Rydberg blockade on a 17-site patch of the square lattice, at detuning Δ = 0

17 atoms sit on a square grid of spacing 1 (dots are empty):
  1  2  .  .  3
  .  4  5  6  7
  .  8  9 10  .
 11 12 13 14  .
 15  .  . 16 17
A radius of 2.1 blockades 46 pairs. No such pair may be doubly excited. In units of half the Rabi frequency, H = −Σ σˣᵢ − Δk on the allowed configurations, where k counts excited atoms and Δ = 0. Bound the lowest energy E₀.

Bounds, including those on Hψ/ψ, ⟨k⟩ and the cliques' levels, are rounded outwards (lower ones down, upper ones up). Widths come from the printed bounds.

Keeping the blockade only inside the cliques {1,2,4}, {3,6,7}, {5,8,9,10,13}, {11,12,15}, {14,16,17} enlarges the space, which can only lower the energy. Each clique is then a superatom whose drive grows as √size, with lowest level −√5 > −2.237 and −√3 > −1.733, so E₀ ≥ −2.237 − 4×1.733 = −9.169.

Off-diagonal elements are ≤ 0, so E₀ ≥ min Hψ/ψ for any ψ > 0 (Barta). The N(k) configurations with k excitations leave at most F(k) atoms free to be excited. Take ψ = 0.58ᵏ. Then Hψ/ψ (last column) is lowest for an excited set that leaves the most free:
k | N | such a set | its free atoms | F | −k/0.58 − 0.58F ≥
0 | 1 | {} | {1…17} | 17 | −9.86
1 | 17 | {1} | {3,5…17} | 14 | −9.85
2 | 90 | {1,3} | {5,8…17} | 11 | −9.83
3 | 196 | {1,3,15} | {5,8,9,10,13,14,16,17} | 8 | −9.82
4 | 176 | {1,3,15,17} | {5,8,9,10,13} | 5 | −9.8
5 | 48 | {1,3,5,11,14} | {} | 0 | −8.63
So this ψ gives E₀ ≥ −9.86. From above, ψ = 0.5ᵏ weights the rows by N×0.25ᵏ ≈ 1, 4.25, 5.63, 3.06, 0.688, 0.0469. The unrounded weights give ⟨k⟩ ≥ 1.886, so E₀ ≤ −(2/0.5)⟨k⟩ ≤ −7.54.

Now let ψ be any function of k. Barta gives E₀ ≥ −9.75 if every ratio r(k) = ψ(k+1)/ψ(k) has F(k)r(k) ≤ 9.75 − k/r(k−1). Rounding each down:
  r(0) = 9.75/17 → 0.573
  r(1) = (9.75 − 1/0.573)/14 → 0.571
  r(2) = (9.75 − 2/0.571)/11 → 0.567
  r(3) = (9.75 − 3/0.567)/8 → 0.557
  r(4) = (9.75 − 4/0.557)/5 → 0.513
and finally 9.75 − 5/0.513 ≈ 0.0034 ≥ 0. This is a tridiagonal eigenproblem with squared off-diagonals (k+1)F(k) = 17, 28, 33, 32, 25. Rayleigh's upper bound replaces F(k) by its mean (k+1)N(k+1)/N(k), giving 17, 2²×90/17 ≈ 21.2, 3²×196/90 ≈ 19.6, 4²×176/196 ≈ 14.4, 5²×48/176 ≈ 6.82.

Or each excited atom brings its own factor:
atoms | neighbours | factor | true occupation ≈
1, 3, 15, 17 | 1: {2,4} | 0.65 | 0.28
2, 7, 11, 16 | 2: {1,4,5,8} | 0.61 | 0.13
4, 6, 12, 14 | 4: {1,2,5,6,8,9,12} | 0.46 | 0.05
5, 8, 10, 13 | 5: {2,4,6…10,13} | 0.46 | 0.06
9 | 9: {4,5,6,8,10,12,13,14} | 0.4 | 0.10
Of the 528 configurations, none is worse than the first of these three:
  none excited, all free: −4×0.65 − 4×0.61 − 8×0.46 − 0.4 ≥ −9.120
  {1,3,5,11,14} excited, none free: −2/0.65 − 2/0.46 − 1/0.61 ≥ −9.065
  {2,7,9,11,16} excited, none free: −4/0.61 − 1/0.4 ≥ −9.058
So E₀ ≥ −9.120, against −9.86 with one factor.

Barta's and Rayleigh's bounds, each optimized separately, with parameters counted after symmetry and widths relative to the 7.8683 that driving provably gains:
  ψ(k), from the two tridiagonal eigenvalues (5 parameters): [−9.7438, −7.5791], 28%
  a factor per excited atom (5 parameters): [−9.0915, −7.8386], 16%
  × a function of k (9 parameters): [−8.4177, −7.8441], 7.3%
  × a factor per free atom (13 parameters): [−8.0137, −7.8668], 1.9%
  × pair factors at distance 2 in the blockade graph (20 parameters): [−7.9504, −7.8672], 1.1%
  eigenvector (all 528 configurations): [−7.8684, −7.8683]

Elsewhere ψ(k) gives [−3.66, −3.29] at Δ = −4, [−16.39, −13.26] at Δ = 2 and [−101.23, −100.34] at Δ = 20. For large Δ the ends approach −5Δ − 25/Δ and −5Δ − 6.82/Δ.